Smearing bounds for a quantum plasma of four species

Point charges Z fill space on a rigid background of charge density −3/(4πr_s³), with Coulomb forces, in Hartree units. We bound the ground-state energy per particle, ε, at r_s = 0.08, 0.2, 3 and 4.

Species | Fixed share | Z | Mass | Statistics
A | 0.1 | 1 | 1 | Bose
B | 0.1 | 2 | 4 | Fermi, two flavours
C | 0.6 | 3 | 5 | Fermi, one flavour
D | 0.2 | 4 | 8 | Fermi, one flavour

Bounds are rounded outwards (lower ones down, upper ones up) unless marked ≈, and each species' trial energy is rounded up. Gaps come from the printed numbers.

Following Lieb and Narnhofer, smear each charge over a radius R, with a share Q(y) of it within yR. By Newton's theorem that lowers the repulsion, and with the self-energies Z²α/R added the electrostatic energy is positive. Here α = (1 + ∫₀¹Q²/y² dy)/2. The background costs ZβR²/(2r_s³) more, with β = ∫₀¹y² dQ. The best R = r_s∛(Zα/β) bounds the potential energy by −cZ^(5/3)/r_s, where c = (3/2)∛(α²β).

(a) The density ∝ y³(1 + 3y)(1 − y) has Q = (28/13)y⁶ + (48/13)y⁷ − (63/13)y⁸, so Q²/y² = (784/169)y¹⁰ + (2688/169)y¹¹ − (1224/169)y¹² − (6048/169)y¹³ + (3969/169)y¹⁴. Then 2α = 1 + 784/1859 + 224/169 − 1224/2197 − 432/169 + 1323/845 = 144944/120835, and β = 21/13 + 112/39 − 252/65 = 119/195. So ∛(α/β) = 0.9942 and c ≤ 0.9049.

(b) The density ∝ y(1 + 2y³)(1 − y⁴) has Q = (154/141)y⁴ + (176/141)y⁷ − (77/141)y⁸ − (112/141)y¹¹, so Q²/y² = (23716/19881)y⁶ + (54208/19881)y⁹ − (23716/19881)y¹⁰ + (30976/19881)y¹² − (61600/19881)y¹³ + (5929/19881)y¹⁴ − (39424/19881)y¹⁶ + (17248/19881)y¹⁷ + (12544/19881)y²⁰. Then 2α = 1 + 3388/19881 + 27104/99405 − 2156/19881 + 30976/258453 − 4400/19881 + 5929/298215 − 39424/337977 + 8624/178929 + 1792/59643 = 240155168/197716545, and β = 308/423 + 1232/1269 − 308/705 − 1232/1833 = 48664/82485. So ∛(α/β) = 1.010 and c ≤ 0.9023.

(c) The density ∝ y²(1 + y) has Q = (6/11)y⁵ + (5/11)y⁶, so Q²/y² = (36/121)y⁸ + (60/121)y⁹ + (25/121)y¹⁰. Then 2α = 1 + 4/121 + 6/121 + 25/1331 = 1466/1331, and β = 30/77 + 15/44 = 225/308. So ∛(α/β) = 0.9101 and c ≤ 0.9077.

The uniform ball has α = β = 3/5 and c = 9/10, the best of these. Here ⟨Z^(5/3)⟩ = 0.1 + 0.1 × 3.1748 + 0.6 × 6.2403 + 0.2 × 10.079 = 6.1775, which one radius for all would raise to ∛(⟨Z²⟩²⟨Z⟩) = ∛(9.1² × 2.9) = 6.2158. Ideal Fermi seas bound the kinetic energy by (0.1 × 0.029265 + 0.6 × 0.12271 + 0.2 × 0.036872)/r_s² ≈ 0.083927/r_s². From above, fermions take the best of a Fermi sea, a polarized one and a polarized determinant of Gaussians on a bcc lattice while bosons take a Bogoliubov state or a bcc crystal of Gaussians. The species are either mixed but independent, or apart in neutral domains, and the table has each one's energy per particle.

r_s | 0.08 | 0.2 | 3 | 4
ε ≥, uniform balls of one radius | −56.82 | −25.88 | −1.856 | −1.394
ε ≥, (a) | −56.77 | −25.86 | −1.855 | −1.393
ε ≥, (b) | −56.57 | −25.78 | −1.849 | −1.389
ε ≥, (c) | −56.98 | −25.94 | −1.860 | −1.397
ε ≥, uniform balls with R ∝ ∛Z | −56.39 | −25.71 | −1.844 | −1.385
A mixed | −0.97 (Bogoliubov) | −0.44 (Bogoliubov) | −0.044 (crystal) | −0.038 (crystal)
B mixed | −2.88 (sea) | −2.74 (crystal) | −0.335 (crystal) | −0.256 (crystal)
C mixed | −19.23 (sea) | −13.67 (crystal) | −1.413 (crystal) | −1.077 (crystal)
D mixed | −48.88 (crystal) | −23.16 (crystal) | −1.852 (crystal) | −1.399 (crystal)
ε ≤, mixed | −21.69 | −13.15 | −1.256 | −0.955
A apart | −2.43 (Bogoliubov) | −1.16 (Bogoliubov) | −0.108 (Bogoliubov) | −0.082 (Bogoliubov)
B apart | 9.01 (sea) | −2.92 (sea) | −0.743 (crystal) | −0.578 (crystal)
C apart | −18.67 (sea) | −15.01 (crystal) | −1.639 (crystal) | −1.252 (crystal)
D apart | −66.26 (crystal) | −33.29 (crystal) | −2.805 (crystal) | −2.124 (crystal)
ε ≤, apart | −23.79 | −16.07 | −1.629 | −1.242
best gap/(0.9⟨Z^(5/3)⟩/r_s) | 47% | 35% | 12% | 10%